Raising a lower bound with T1 and T2 operators, a few at a time: one C–H σ bond and two unpaired electrons of triplet formyl fluoride

Triplet formyl fluoride (CHFO, SMILES O=CF). Bond lengths in Å: C–H 1.14. We keep 4 electrons in 4 atom-centred combinations of ROHF/6-31G orbitals of the triplet, and freeze the other 20. They are 1 = sp(C→H), 2 = s(H), 3 = p(O), 4 = sp(C).

Let a_p and b_p remove an up and a down electron from orbital p, and E_pq = a_p†a_q + b_p†b_q. Then H = Σ h_pq E_pq + ½ Σ (pq|rs) (E_pq E_rs − δ_qr E_ps) is defined by these rounded integrals, with h_pq = h_qp and (pq|rs) = (qp|rs) = (rs|pq). Any others are set to zero. That can drop small repulsion integrals, apart from their mean field, which we add to h. With that and the rounding, this H is only a model of the active space. Energies are in millihartree.
h11 = −1969, h22 = −1530, h33 = −1692, h44 = −1658, h12 = −399, h13 = −131, h14 = −49, h23 = 7, h24 = 11, h34 = 30
(11|11) = 826, (11|22) = 487, (11|33) = 354, (11|44) = 556, (22|22) = 800, (22|33) = 257, (22|44) = 328, (33|33) = 812, (33|44) = 371, (44|44) = 596
(12|12) = 13, (13|13) = 3, (14|14) = 50, (24|24) = 6, (34|34) = 6
(11|12) = 7, (11|13) = −9, (11|14) = 3, (11|23) = 2, (22|12) = 23, (22|13) = −3, (22|23) = 4, (22|24) = −34, (33|12) = −4, (33|13) = −3, (33|14) = −19, (33|24) = 4, (33|34) = 10, (44|12) = −12, (44|13) = −4, (44|14) = 19, (44|24) = 17, (44|34) = 5
(12|14) = 2, (12|24) = −3

E₀ is the lowest energy of this finite-basis H for 4 electrons with total spin 1. ⟨H⟩ is linear in the moments γ_pq = ⟨E_pq⟩ and Γ(pq|rs) = ⟨E_pq E_rs⟩ − δ_qr γ_ps, the spin-free one- and two-electron reduced density matrices (RDMs). As H is real, we can take the state to be real, with γ_pq = γ_qp and Γ(pq|rs) = Γ(rs|pq) = Γ(qp|sr). Minimizing ⟨H⟩ over all values of the moments that meet a chosen set of necessary conditions is a semidefinite program, and gives a lower bound (the variational 2-RDM method, or bootstrap).

Our operators are the excitations E_pq, the triplet excitations M_pq = √6 b_p†a_q, the singlet pairs S_pq = b_q a_p + b_p a_q, the triplet pairs T_pq = √6 a_q a_p, the hole pairs S† and T†, and c_p = √2 a_p and c†. The square roots only clear fractions. Averaging a state over all directions of its spin leaves γ and Γ unchanged, so we always do so, for trial states too. Then γ and Γ determine the averages of our operators' products, through ⟨a_p†a_q⟩ = γ_pq/2, ⟨a_p†b_r†b_s a_q⟩ = [2Γ(pq|rs) + Γ(ps|rq)]/6 and ⟨a_p†a_r†a_s a_q⟩ = [Γ(pq|rs) − Γ(ps|rq)]/6, and the same with a and b exchanged.

The N-representability conditions that we impose are:
- Sum rules, two for the number of electrons and one for the total spin: Σ γ_pp = 4, Σ_r Γ(pq|rr) = 3γ_pq and Σ Γ(pq|qp) = −4.
- The square O†O has ⟨O†O⟩ ≥ 0 for every real combination O of the operators in a chosen basis, so that their moment matrix ⟨A†B⟩ is positive semidefinite. It has a block for each type of operator, and the constant 1 counts as type E. Complete blocks give the P (S, T), Q (S†, T†) and G (E, M) conditions.

For a cubic operator O, the three-body terms cancel in the anticommutator {O†, O} = O†O + OO†, which we take as its square. So ⟨{O†, O}⟩ ≥ 0 is one more condition on the same moments (Erdahl). Cubic operators in the basis get blocks of their own, with entries ⟨{A†, B}⟩. The blocks Ec and Ma hold the products E_pq c_r (spin 1/2) and M_pq a_r (spin 3/2), and if complete they give the T2 condition. Sc and Ta hold S_pq c_r (spin 1/2) and T_pq a_r (spin 3/2), and give T1. Not all are independent, as S_pq c_r + S_qr c_p + S_rp c_q = 0. As in the T2′ condition, block Ec can also take linear operators L′ and L″, through ⟨(O + L′)†(O + L′) + (O + L″)(O + L″)†⟩ ≥ 0.

This H is small enough to diagonalize, so we do that first. To make a trial state, we take the main kets of the exact lowest state, and optimize and round their amplitudes. This trial state, which we don't normalize, gives an upper bound. In its kets, pq creates the singlet pair a_p†b_q† + a_q†b_p†, pp creates a_p†b_p†, and a lone p creates a_p†.
ψ = 200|12 3 4⟩ + 196|11 3 4⟩ + 142|22 3 4⟩ − 51|33 2 4⟩ − 50|33 1 4⟩ − 36|11 2 4⟩ + 26|11 2 3⟩ + 25|22 1 4⟩ − 19|34 1 2⟩ − 13|22 1 3⟩ + 12|33 1 2⟩ + 9|14 2 3⟩ + 9|44 2 3⟩ + 4|44 1 3⟩
Its energy is U ≈ −5216.107, and its correlation energy, counted from the determinant of its most occupied natural orbitals, is 16.8. The orbitals hold 1.12, 0.87, 1.02 and 0.99 electrons. By the gap we mean U minus the lower bound, and by a gain or loss a rise or fall of the lower bound. We also use E₀ to judge our progress and decide when to stop.

We start with every linear and quadratic operator in the basis. The bound is then −5217.745.

At each step we look for single operators or small groups that would rule out the current minimizer, and shortlist them, mainly by cheap estimates that use ψ. We try each candidate by solving again, and keep the one that raises the bound most per operator. Those that we show or work through are picked afterwards: the winner, and a sample that favours large gains and violations. Choices are made before rounding, and ties or very near ties are broken arbitrarily. Gains, losses and computed bounds follow from the rounded gaps, so a very small gain or loss shows as zero. Moments, matrix entries, weights and other diagnostics are each rounded from unrounded values, so they can disagree in the last digits, or show as zero when small. Numbers are computed in floating point unless they are called proved. Proved bounds are rounded outwards, and the windows between them come from the printed numbers, as do percentages. By the minimizer we mean the optimal moments, taken near their analytic centre if they aren't unique.

In tables, O combines the new operators, and perhaps some already in the basis, so that its square has a negative average at the minimizer.

Steps 1 and 2, showing only what we keep:
step | gap | add | O | ⟨{O†, O}⟩ | in ψ | gain
1 | 1.638 | S14c2, S14c3, S24c1 | S14c2 − 0.9 S24c1 + 0.2 S14c3 | −0.069 | 0.010 | 0.639
2 | 0.999 | S13c2, S23c1, S33c1 | S23c1 − 0.9 S13c2 + 0.4 S33c1 | −0.038 | 0.013 | 0.343

The dual solution is a certificate: it writes ⟨H⟩ as the bound plus nonnegative terms, such as weighted squares. A term's slack is its value in ψ, so the slacks add up to the gap and show where the bound, or ψ, falls short. In a tight certificate, an operator's square can therefore have a large weight only if the operator nearly annihilates ψ. A certificate's split into squares isn't unique, so squares that we quote in different places can come from different splits. If a square averages to −v at the minimizer, forcing it up to zero should raise the bound by about kv²/2, where k is its stiffness. A new operator often gains more than that, since it allows other squares too. One extra solve gives the stiffness of every square: 1/k = gᵀ(∇²Φ)⁻¹g, where g is the gradient of that average with respect to the independent moments, and Φ = −μ Σ log det is the interior-point solver's barrier, summed over the blocks and scalar inequalities, at the central path's point with μ = gap/200.

Step 3. The gap is 0.656. We try 22 candidates, and show 8.
Slack in each block or other part of the certificate, leaving out any that rounds to zero: E 0.08, M 0.26, S 0.04, S† 0.15, Sc 0.13.
Terms with most slack, taking at most one from each block: the square of M12 + 0.8 M22 − 0.67 M21 − 0.53 M11 + … with weight 97 has 0.26; the square of S14c2 − 0.95 S24c1 − 0.32 S23c1 + 0.2 S14c3 + … with weight 11 has 0.09.
(a) The minimizer has Γ(14|41) = −0.584 (−0.579 in ψ; coefficient 50 in ⟨H⟩, counting every term with this moment) and γ14 = 0.0692 (0.0677 in ψ; coefficient −98 in ⟨H⟩). For A = S14c2, B = S24c1, C = S44c2 and D = S14c3,
⟨{A†, A}⟩ = 4 − 2γ11 − 2γ22 − 2γ44 + Γ(11|22) + 2Γ(11|44) + 2Γ(14|41) + Γ(22|44) = 0.5420
⟨{A†, B}⟩ = −2 + γ11 + γ22 + γ44 − Γ(11|44) + Γ(12|21) − Γ(14|41) − Γ(22|44) − Γ(24|42) = 0.5547, ⟨{B†, B}⟩ = 4 − 2γ11 − 2γ22 − 2γ44 + Γ(11|22) + Γ(11|44) + 2Γ(22|44) + 2Γ(24|42) = 0.617
⟨{A†, C}⟩ = −4γ14 + 2Γ(14|22) + 4Γ(14|44) = −0.0603, ⟨{B†, C}⟩ = 2γ14 + 2Γ(12|24) − 2Γ(14|44) = −0.0375, ⟨{C†, C}⟩ = 8 − 4γ22 − 8γ44 + 4Γ(22|44) + 4Γ(44|44) = 0.032
⟨{A†, D}⟩ = −2γ23 + Γ(11|23) + Γ(23|44) = −0.097, ⟨{B†, D}⟩ = γ23 + Γ(12|31) − Γ(23|44) − Γ(24|43) = 0.103, ⟨{C†, D}⟩ = 2Γ(14|32) = 0.018, ⟨{D†, D}⟩ = 4 − 2γ11 − 2γ33 − 2γ44 + Γ(11|33) + 2Γ(11|44) + 2Γ(14|41) + Γ(33|44) = 0.90
So O = A − 0.9B + 0.6C + 0.2D has ⟨{O†, O}⟩ = −0.013, against 0.011 in ψ.
Adding S44c2 would give the enlarged matrix the lowest eigenvalue −0.0077, whose eigenvector's square has stiffness 2500, which suggests a gain of 0.074. It gains 0.078.
(b) The minimizer has Γ(12|31) = 0.196 (0.190 in ψ; coefficient 0 in ⟨H⟩). For A = S22c1, B = S33c1 and C = S13c2,
⟨{A†, A}⟩ = 8 − 4γ11 − 8γ22 + 4Γ(11|22) + 4Γ(22|22) = 0.0902
⟨{A†, B}⟩ = 4Γ(23|23) = −0.0676, ⟨{B†, B}⟩ = 8 − 4γ11 − 8γ33 + 4Γ(11|33) + 4Γ(33|33) = 0.0963
⟨{A†, C}⟩ = 2γ23 − 2Γ(11|23) − 2Γ(12|31) − 2Γ(22|23) = −0.2407, ⟨{B†, C}⟩ = 2γ23 + 2Γ(12|31) − 2Γ(23|33) = 0.2395, ⟨{C†, C}⟩ = 4 − 2γ11 − 2γ22 − 2γ33 + Γ(11|22) + 2Γ(11|33) + 2Γ(13|31) + Γ(22|33) = 0.7150
So O = A − 0.8B + 0.6C has ⟨{O†, O}⟩ = −0.0014, against 0.0074 in ψ.
Adding S22c1 would give eigenvalue −0.0066 and stiffness 3700, so we expect 0.081. It gains 0.071.
Gains from other candidates: S11c4, S22c4 and S24c3 → 0.097; S13c4 → 0.012; S23c4 → 0.051; S24c3 → 0.071; S34c1 → 0.012; S44c3 → 0.027.
We keep S44c2, which takes three electrons from s(H) and sp(C).

Step 4. The gap is 0.578. We try 19 candidates, and show 7.
(a) The minimizer has Γ(12|31) = 0.196 (0.190 in ψ; coefficient 0 in ⟨H⟩). For A = S22c1, B = S33c1 and C = S13c2,
⟨{A†, A}⟩ = 8 − 4γ11 − 8γ22 + 4Γ(11|22) + 4Γ(22|22) = 0.0898
⟨{A†, B}⟩ = 4Γ(23|23) = −0.0680, ⟨{B†, B}⟩ = 8 − 4γ11 − 8γ33 + 4Γ(11|33) + 4Γ(33|33) = 0.0939
⟨{A†, C}⟩ = 2γ23 − 2Γ(11|23) − 2Γ(12|31) − 2Γ(22|23) = −0.2406, ⟨{B†, C}⟩ = 2γ23 + 2Γ(12|31) − 2Γ(23|33) = 0.2387, ⟨{C†, C}⟩ = 4 − 2γ11 − 2γ22 − 2γ33 + Γ(11|22) + 2Γ(11|33) + 2Γ(13|31) + Γ(22|33) = 0.7139
So O = A − 0.8B + 0.6C has ⟨{O†, O}⟩ = −0.0022, against 0.0074 in ψ.
Adding S22c1 would give eigenvalue −0.0060 and stiffness 2800, so we expect 0.050. It gains 0.045.
(b) The minimizer has Γ(14|41) = −0.584 (−0.579 in ψ; coefficient 50 in ⟨H⟩). For A = S14c2, B = S24c1, C = S14c3 and D = S24c3,
⟨{A†, A}⟩ = 4 − 2γ11 − 2γ22 − 2γ44 + Γ(11|22) + 2Γ(11|44) + 2Γ(14|41) + Γ(22|44) = 0.5411
⟨{A†, B}⟩ = −2 + γ11 + γ22 + γ44 − Γ(11|44) + Γ(12|21) − Γ(14|41) − Γ(22|44) − Γ(24|42) = 0.55471, ⟨{B†, B}⟩ = 4 − 2γ11 − 2γ22 − 2γ44 + Γ(11|22) + Γ(11|44) + 2Γ(22|44) + 2Γ(24|42) = 0.6173
⟨{A†, C}⟩ = −2γ23 + Γ(11|23) + Γ(23|44) = −0.0966, ⟨{B†, C}⟩ = γ23 + Γ(12|31) − Γ(23|44) − Γ(24|43) = 0.1016, ⟨{C†, C}⟩ = 4 − 2γ11 − 2γ33 − 2γ44 + Γ(11|33) + 2Γ(11|44) + 2Γ(14|41) + Γ(33|44) = 0.901
⟨{A†, D}⟩ = γ13 + Γ(12|23) − Γ(13|44) − Γ(14|43) = 0.023, ⟨{B†, D}⟩ = −2γ13 + Γ(13|22) + Γ(13|44) = −0.048, ⟨{C†, D}⟩ = −2γ12 + Γ(12|33) + 2Γ(12|44) + 2Γ(14|42) = 0.007, ⟨{D†, D}⟩ = 4 − 2γ22 − 2γ33 − 2γ44 + Γ(22|33) + 2Γ(22|44) + 2Γ(24|42) + Γ(33|44) = 0.99
So O = A − 0.94B + 0.2C − 0.07D has ⟨{O†, O}⟩ = −0.0020, against 0.0042 in ψ.
Adding S24c3 would give eigenvalue −0.0036 and stiffness 27000, so we expect 0.17. It gains 0.066.
Gains from other candidates: S11c2 → 0.015; S23c4 → 0.056; S33c2 → 0.022; S34c2 → 0.036; S44c1 and S44c3 → 0.032.
We keep S24c3, which takes three electrons from s(H), p(O) and sp(C).

Step 5. The gap is 0.512. We try 14 candidates.
As a check, we then solve for each operator not yet in block Sc, with these gains: S11c2 → 0.015; S11c3 → 0.035; S11c4 → 0.003; S12c3 → 0.000; S12c4 → 0.000; S13c4 → 0.024; S22c1 → 0.045; S22c3 → 0.028; S22c4 → 0.006; S23c4 → 0.005; S33c2 → 0.034; S33c4 → 0.016; S34c1 → 0.024; S34c2 → 0.005; S44c1 → 0.003; S44c3 → 0.011.
The best of these is also the best of our candidates. We keep S22c1, which takes three electrons from sp(C→H) and s(H).

Step 6. The gap is 0.467. We try 13 candidates, and show 9.
Terms with most slack: the square of M12 + 0.83 M22 − 0.79 M21 − 0.61 M11 + … with weight 87 has 0.21; the square of S34† + 0.53 S11† + 0.49 S14† + 0.44 S12† + … with weight 15 has 0.06; the square of E11 − 0.6 E33 + 0.44 E22 − 0.85 + … with weight 67 has 0.05.
(a) The minimizer has Γ(11|13) = 0.126 (0.121 in ψ; coefficient −18 in ⟨H⟩). For A = S33c1, B = S22c1, C = S11c3 and D = S24c1,
⟨{A†, A}⟩ = 8 − 4γ11 − 8γ33 + 4Γ(11|33) + 4Γ(33|33) = 0.08961
⟨{A†, B}⟩ = 4Γ(23|23) = −0.06501, ⟨{B†, B}⟩ = 8 − 4γ11 − 8γ22 + 4Γ(11|22) + 4Γ(22|22) = 0.0872
⟨{A†, C}⟩ = 4γ13 − 4Γ(11|13) − 4Γ(13|33) = −0.1876, ⟨{B†, C}⟩ = −4Γ(12|32) = −0.0717, ⟨{C†, C}⟩ = 8 − 8γ11 − 4γ33 + 4Γ(11|11) + 4Γ(11|33) = 1.569
⟨{A†, D}⟩ = 4Γ(23|43) = −0.0134, ⟨{B†, D}⟩ = −4γ24 + 2Γ(11|24) + 4Γ(22|24) = −0.0368, ⟨{C†, D}⟩ = −2Γ(12|34) − 2Γ(14|32) = −0.015, ⟨{D†, D}⟩ = 4 − 2γ11 − 2γ22 − 2γ44 + Γ(11|22) + Γ(11|44) + 2Γ(22|44) + 2Γ(24|42) = 0.62
So O = A + 0.9B + 0.16C + 0.08D has ⟨{O†, O}⟩ = −0.0012, against 0.0027 in ψ.
Adding S11c3 would give eigenvalue −0.0037 and stiffness 3700, so we expect 0.025. It gains 0.060.
(b) The minimizer has Γ(13|31) = −0.484 (−0.491 in ψ; coefficient 3 in ⟨H⟩). For A = S34c1, B = S14c2 and C = S14c3,
⟨{A†, A}⟩ = 4 − 2γ11 − 2γ33 − 2γ44 + Γ(11|33) + Γ(11|44) + 2Γ(33|44) + 2Γ(34|43) = 0.03017
⟨{A†, B}⟩ = γ23 + Γ(12|31) − Γ(23|44) − Γ(24|43) = 0.0982, ⟨{B†, B}⟩ = 4 − 2γ11 − 2γ22 − 2γ44 + Γ(11|22) + 2Γ(11|44) + 2Γ(14|41) + Γ(22|44) = 0.543
⟨{A†, C}⟩ = −2 + γ11 + γ33 + γ44 − Γ(11|44) + Γ(13|31) − Γ(14|41) − Γ(33|44) − Γ(34|43) = 0.0885, ⟨{B†, C}⟩ = −2γ23 + Γ(11|23) + Γ(23|44) = −0.0976, ⟨{C†, C}⟩ = 4 − 2γ11 − 2γ33 − 2γ44 + Γ(11|33) + 2Γ(11|44) + 2Γ(14|41) + Γ(33|44) = 0.903
So O = A − 0.2B − 0.12C has ⟨{O†, O}⟩ = −0.00031, against 0.0057 in ψ.
Adding S34c1 would give eigenvalue −0.0026 and stiffness 2100, so we expect 0.007. It gains 0.012.
Gains from other candidates: S22c4 → 0.004; S23c4 → 0.019; S33c2 → 0.051; S33c4 → 0.018; S34c2 → 0.019; S44c1 → 0.001; S44c3 → 0.009.
We keep S11c3, which takes three electrons from sp(C→H) and p(O).

Step 7. The gap is 0.407. We try 15 candidates, and show 10.
(a) The minimizer has Γ(23|32) = −0.504 (−0.499 in ψ; coefficient 0 in ⟨H⟩). For A = S34c2, B = S11c4, C = S24c3 and D = S11c3,
⟨{A†, A}⟩ = 4 − 2γ22 − 2γ33 − 2γ44 + Γ(22|33) + Γ(22|44) + 2Γ(33|44) + 2Γ(34|43) = 0.0391
⟨{A†, B}⟩ = −2Γ(12|13) = −0.2028, ⟨{B†, B}⟩ = 8 − 8γ11 − 4γ44 + 4Γ(11|11) + 4Γ(11|44) = 1.65
⟨{A†, C}⟩ = −2 + γ22 + γ33 + γ44 − Γ(22|44) + Γ(23|32) − Γ(24|42) − Γ(33|44) − Γ(34|43) = −0.094, ⟨{B†, C}⟩ = −2Γ(12|13) = −0.203, ⟨{C†, C}⟩ = 4 − 2γ22 − 2γ33 − 2γ44 + Γ(22|33) + 2Γ(22|44) + 2Γ(24|42) + Γ(33|44) = 0.99
⟨{A†, D}⟩ = −2Γ(12|14) = −0.078, ⟨{B†, D}⟩ = −4γ34 + 4Γ(11|34) = −0.04, ⟨{C†, D}⟩ = 4Γ(12|14) = 0.16, ⟨{D†, D}⟩ = 8 − 8γ11 − 4γ33 + 4Γ(11|11) + 4Γ(11|33) = 1.57
So O = A + 0.14B + 0.1C + 0.04D has ⟨{O†, O}⟩ = −0.0028, against 0.0029 in ψ.
Adding S11c4 and S34c2 would give eigenvalue −0.0075 and stiffness 1100, so we expect 0.031. They gain 0.123, and separately they gain 0.037 and 0.028.
(b) For A = S14c3, B = S13c4 and C = S14c2,
⟨{A†, A}⟩ = 4 − 2γ11 − 2γ33 − 2γ44 + Γ(11|33) + 2Γ(11|44) + 2Γ(14|41) + Γ(33|44) = 0.9035
⟨{A†, B}⟩ = −2 + γ11 + γ33 + γ44 − Γ(11|33) − Γ(11|44) − Γ(13|31) − Γ(14|41) + Γ(34|43) = −0.99156, ⟨{B†, B}⟩ = 4 − 2γ11 − 2γ33 − 2γ44 + 2Γ(11|33) + Γ(11|44) + 2Γ(13|31) + Γ(33|44) = 1.1092
⟨{A†, C}⟩ = −2γ23 + Γ(11|23) + Γ(23|44) = −0.0973, ⟨{B†, C}⟩ = γ23 − Γ(11|23) − Γ(12|31) + Γ(24|43) = −0.0018, ⟨{C†, C}⟩ = 4 − 2γ11 − 2γ22 − 2γ44 + Γ(11|22) + 2Γ(11|44) + 2Γ(14|41) + Γ(22|44) = 0.543
So O = A + 0.9B + 0.18C has ⟨{O†, O}⟩ = −0.00087, against 0.0044 in ψ.
Adding S13c4 would give eigenvalue −0.0025 and stiffness 4300, so we expect 0.013. It gains 0.038.
Gains from other candidates: S11c4 → 0.037; S22c3 → 0.013; S22c4 → 0.028; S23c4 → 0.028; S23c4 and S44c1 → 0.040; S33c2 → 0.032; S34c2 → 0.028; S44c3 → 0.006.
We keep S11c4 and S34c2. To see why S34c2 and S11c4 go together, note that S34c2|33 2 4⟩ = 0.5 S11c4|11 3 4⟩. These kets have amplitudes −51 and 196 in ψ, so they cancel in S34c2 + 0.13 S11c4. Its square averages to 0.018 in ψ, against 0.042 for S34c2 alone. The new certificate has S11c4 in the square of S34c2 + 0.45 S44c2 − 0.39 S22c1 + 0.2 S11c4 + …, with weight 21.

Step 8. The gap is 0.284. We try 9 candidates, and show 6.
Terms with most slack: the square of M12 − 0.93 M21 + 0.92 M22 − 0.66 M11 + … with weight 64 has 0.12; the square of S34c2 + 0.9 S24c1 − 0.86 S14c2 + 0.84 S22c1 + … with weight 10 has 0.05; the square of E11 − 0.85 E33 − 0.85 E12 − 0.82 E22 + … with weight 54 has 0.035.
add | lowest eigenvector of the enlarged matrix | eigenvalue −v | eigenvector's square in ψ | k | kv²/2 | gain
S11c2 | 0.8 S11c2 + 0.3 S34c2 + 0.2 S44c2 − 0.2 S22c1 + … | −0.0039 | 0.00035 | 7000 | 0.053 | 0.087
S22c3 | 0.5 S22c3 − 0.5 S11c3 − 0.4 S23c1 − 0.3 S14c2 + … | −0.0054 | 0.0010 | 150 | 0.002 | 0.009
S22c4 | 0.6 S24c1 + 0.4 S11c4 − 0.4 S22c4 − 0.4 S14c2 + … | −0.0094 | 0.0019 | 140 | 0.006 | 0.018
S33c2 | 0.7 S33c2 − 0.4 S24c1 + 0.3 S14c2 − 0.3 S22c1 + … | −0.0030 | 0.00026 | 3700 | 0.017 | 0.036
S44c1 | 0.7 S44c1 + 0.5 S23c1 − 0.4 S13c2 − 0.3 S44c2 + … | −0.0031 | 0.00075 | 880 | 0.004 | 0.006
S44c3 | 0.6 S44c3 − 0.6 S14c2 + 0.5 S24c1 + 0.2 S33c1 + … | −0.0026 | 0.0017 | 500 | 0.002 | 0.008
We keep S11c2, which takes three electrons from sp(C→H) and s(H). Note that S11c2|11 2 4⟩ = S11c3|11 3 4⟩. These kets have amplitudes −36 and 196 in ψ, so they cancel in S11c2 + 0.18 S11c3. Its square averages to 0.038 in ψ, against 0.12 for S11c2 alone. The new certificate has S11c2 in the square of S11c2 − 0.24 S33c1 + 0.23 S11c3 − 0.13 S22c1 + …, with weight 43, and its cross terms with S11c2 supply 45 of the coefficient 46 of Γ(12|22) in ⟨H⟩.

Step 9. The gap is 0.197. We try 8 candidates, and show 7.
Slack by part: E 0.026, M 0.061, S 0.011, S† 0.011, Sc 0.088.
Terms with most slack: the square of M12 − 0.82 M21 + 0.75 M22 − 0.74 M11 + … with weight 69 has 0.06; the square of S34c2 − 0.47 S14c2 + 0.46 S24c1 + 0.33 S13c2 + … with weight 20 has 0.05; the square of E22 + 0.88 E12 − 0.85 E11 − 0.75 + … with weight 70 has 0.025.
add | eigenvector | −v | in ψ | k | kv²/2 | gain
S13c4 | 0.5 S14c3 + 0.5 S13c2 + 0.4 S13c4 − 0.4 S23c1 + … | −0.0017 | 0.00043 | 1700 | 0.002 | 0.011
S22c3 | 0.4 S22c3 − 0.4 S11c3 − 0.4 S44c2 − 0.3 S23c1 + … | −0.0026 | 0.00093 | 570 | 0.002 | 0.011
S22c4 | 0.6 S24c1 + 0.4 S11c4 − 0.4 S22c4 − 0.4 S14c2 + … | −0.0076 | 0.0018 | 200 | 0.006 | 0.036
S33c2 | 0.7 S33c2 + 0.4 S33c1 − 0.3 S34c2 − 0.2 S13c2 + … | −0.0020 | 0.00048 | 1900 | 0.004 | 0.025
S34c1 | 0.6 S34c1 − 0.4 S13c2 + 0.4 S23c1 − 0.3 S14c2 + … | −0.0023 | 0.00076 | 830 | 0.002 | 0.011
S44c1 | 0.7 S44c1 + 0.5 S23c1 − 0.4 S13c2 − 0.3 S14c2 + … | −0.0032 | 0.00054 | 1700 | 0.009 | 0.013
S44c3 | 0.6 S14c2 − 0.5 S24c1 + 0.4 S44c3 + 0.4 S34c2 + … | −0.00095 | 0.0014 | 840 | <0.001 | 0.002
We keep S22c4, which takes three electrons from s(H) and sp(C). Note that S22c4|22 3 4⟩ = S11c4|11 3 4⟩. These kets have amplitudes 142 and 196 in ψ, so they cancel in S22c4 − 0.72 S11c4. Its square averages to 0.37 in ψ, against 1.6 for S22c4 alone. The new certificate has S22c4 in the square of S22c1 − 0.67 S11c2 + 0.42 S23c1 − 0.38 S22c4 + 0.37 S11c4 + 0.32 S44c2 + …, with weight 13, and its cross terms with S22c4 supply 13 of the coefficient 34 of Γ(24|44) in ⟨H⟩.

Step 10. The gap is 0.161. We try 7 candidates.
For A = S33c2, B = S11c3, C = S24c3 and D = S14c3,
⟨{A†, A}⟩ = 8 − 4γ22 − 8γ33 + 4Γ(22|33) + 4Γ(33|33) = 0.10771
⟨{A†, B}⟩ = −4Γ(12|13) = −0.4035, ⟨{B†, B}⟩ = 8 − 8γ11 − 4γ33 + 4Γ(11|11) + 4Γ(11|33) = 1.571
⟨{A†, C}⟩ = 2γ34 − 2Γ(22|34) − 2Γ(23|42) − 2Γ(33|34) = 0.0203, ⟨{B†, C}⟩ = 4Γ(12|14) = 0.148, ⟨{C†, C}⟩ = 4 − 2γ22 − 2γ33 − 2γ44 + Γ(22|33) + 2Γ(22|44) + 2Γ(24|42) + Γ(33|44) = 0.98
⟨{A†, D}⟩ = −2Γ(12|43) − 2Γ(13|42) = 0.0303, ⟨{B†, D}⟩ = −4γ14 + 4Γ(11|14) + 2Γ(14|33) = 0.030, ⟨{C†, D}⟩ = −2γ12 + Γ(12|33) + 2Γ(12|44) + 2Γ(14|42) = 0.00, ⟨{D†, D}⟩ = 4 − 2γ11 − 2γ33 − 2γ44 + Γ(11|33) + 2Γ(11|44) + 2Γ(14|41) + Γ(33|44) = 0.91
So O = A + 0.26B − 0.06C − 0.04D has ⟨{O†, O}⟩ = −0.0010, against 0.00047 in ψ.
Adding S33c2 would give eigenvalue −0.0017 and stiffness 2900, so we expect 0.004. It gains 0.025.
Gains from other candidates: S13c4 → 0.018; S22c3 → 0.020; S33c4 → 0.018; S34c1 → 0.018; S44c1 → 0.004; S44c3 → 0.016.
We keep S33c2, which takes three electrons from s(H) and p(O). Note that S33c2|33 2 4⟩ = S11c3|11 3 4⟩. These kets have amplitudes −51 and 196 in ψ, so they cancel in S33c2 + 0.26 S11c3. Its square averages to 0.0052 in ψ, against 0.11 for S33c2 alone. The new certificate has S33c2 in the square of S33c2 − 0.95 S22c1 − 0.53 S34c2 + 0.28 S11c3 + …, with weight 14.

Step 11. The gap is 0.136. We try 6 candidates, and show 5.
Terms with most slack: the square of M12 − 0.85 M21 − 0.76 M11 + 0.75 M22 + … with weight 78 has 0.059; the square of S14c2 − 0.91 S24c1 + 0.38 S44c2 + 0.27 S34c2 + … with weight 17 has 0.029.
add | eigenvector | −v | in ψ | k | kv²/2 | gain
S13c4 | 0.5 S24c1 + 0.5 S13c4 − 0.5 S14c2 + 0.4 S14c3 + … | −0.0013 | 0.0019 | 5600 | 0.005 | 0.011
S22c3 | 0.5 S22c3 + 0.5 S11c2 − 0.4 S11c3 − 0.4 S44c2 + … | −0.0016 | 0.00037 | 10000 | 0.013 | 0.022
S33c4 | 0.5 S33c4 + 0.5 S23c1 − 0.5 S13c2 − 0.3 S11c4 + … | −0.0019 | 0.0011 | 1300 | 0.002 | 0.015
S44c1 | 0.6 S44c1 + 0.4 S23c1 − 0.4 S13c2 − 0.3 S14c2 + … | −0.0014 | 0.00033 | 2100 | 0.002 | 0.006
S44c3 | 0.6 S44c3 + 0.5 S14c2 − 0.4 S24c1 − 0.3 S33c2 + … | −0.0026 | 0.00056 | 950 | 0.003 | 0.016
We keep S22c3, which takes three electrons from s(H) and p(O). Note that S22c3|22 3 4⟩ = S11c3|11 3 4⟩. These kets have amplitudes 142 and 196 in ψ, so they cancel in S22c3 − 0.72 S11c3. Its square averages to 0.25 in ψ, against 1.6 for S22c3 alone. The new certificate has S22c3 in the square of S22c3 − 0.83 S11c3 + 0.82 S22c4 − 0.78 S11c4 + …, with weight 10.

Step 12. The gap is 0.114. We try 5 candidates.
Slack by part: E 0.006, M 0.062, S 0.004, S† 0.008, Sc 0.034.
add | eigenvector | −v | in ψ | k | kv²/2 | gain
S13c4 | 0.4 S13c4 + 0.4 S13c2 + 0.4 S14c3 + 0.3 S24c1 + … | −0.00071 | 0.0012 | 9700 | 0.002 | 0.006
S33c4 | 0.5 S33c4 + 0.5 S23c1 − 0.4 S13c2 − 0.2 S22c1 + … | −0.0020 | 0.00048 | 1400 | 0.003 | 0.011
S34c1 | 0.6 S34c1 − 0.4 S13c2 + 0.3 S33c1 − 0.3 S24c1 + … | −0.00086 | 0.0015 | 6000 | 0.002 | 0.006
S44c1 | 0.6 S44c1 − 0.5 S14c2 − 0.3 S23c1 − 0.3 S11c4 + … | −0.00066 | 0.000095 | 6600 | 0.001 | 0.009
S44c3 | 0.6 S44c3 + 0.6 S14c2 − 0.4 S24c1 − 0.2 S22c4 + … | −0.0023 | 0.00029 | 1200 | 0.003 | 0.007
We keep S33c4, which takes three electrons from p(O) and sp(C). The new certificate has S33c4 in the square of S22c1 + 0.59 S11c4 − 0.56 S22c4 − 0.43 S33c4 + …, with weight 26.

With 17 operators added, the bound is −5216.210 and the gap is 0.103. We stop here, because little is left to gain in this way.

To judge what completing one block would gain, we can add up kv²/2 over the negative eigenvectors that it would have at the last minimizer:
block | lowest eigenvalue | Σ kv²/2 | gain
Ec | −0.0031 | 0.080 | 0.082
Ma | 0.0011 | 0 | 0.000
Sc | −0.0012 | 0.004 | 0.009
Ta | 0.0033 | 0 | 0.000
Completing every cubic block would leave a gap of 0.021.

To see which of the first 11 choices still matter, we take each out of the final basis in turn:
operators | gain when added | loss if removed now
S14c2, S14c3, S24c1 | 0.639 | 0.774
S13c2, S23c1, S33c1 | 0.343 | 0.409
S44c2 | 0.078 | 0.028
S24c3 | 0.066 | 0.020
S22c1 | 0.045 | 0.053
S11c3 | 0.060 | 0.012
S11c4, S34c2 | 0.123 | 0.090
S11c2 | 0.087 | 0.081
S22c4 | 0.036 | 0.039
S33c2 | 0.025 | 0.026
S22c3 | 0.022 | 0.018

The sum-of-squares certificate for the conditions that we chose, rounded to rational numbers and verified in exact arithmetic, proves E₀ ≥ −5216.211. These are some of its main squares:
weight | operator | slack
89 | M12 − 0.81 M21 − 0.76 M11 + 0.71 M22 + … | 0.059
73 | S22c1 − 0.19 S33c2 + 0.17 S23c1 − 0.16 S33c4 + … | 0.002
52 | S11c2 − 0.17 S24c1 + 0.16 S11c3 + 0.15 S44c2 + … | 0.004
15 | S14c2 − 0.76 S24c1 + 0.52 S44c2 + 0.36 S11c4 + … | 0.013
13 | S11c4 − 0.93 S22c4 − 0.62 S22c3 + 0.59 S11c3 + … | 0.006
11 | S33c2 + 0.57 S23c1 + 0.5 S11c3 − 0.4 S34c2 + … | 0.002
The operator M12 − 0.9 M11 takes an electron from the antibonding combination of s(H) and sp(C→H), φ2 − 0.9φ1 (where φ_p is orbital p), which holds only 0.04 electrons. So its square averages to only 0.12 in ψ, against 0.88 for M12 alone.

With the trial state, we have proved −5216.211 ≤ E₀ ≤ −5216.107, a window of 0.104, or 0.62% of ψ's correlation energy. Our earlier diagonalization gave E₀ ≈ −5216.128, so the lower bound is off by 0.083 and the upper by 0.021.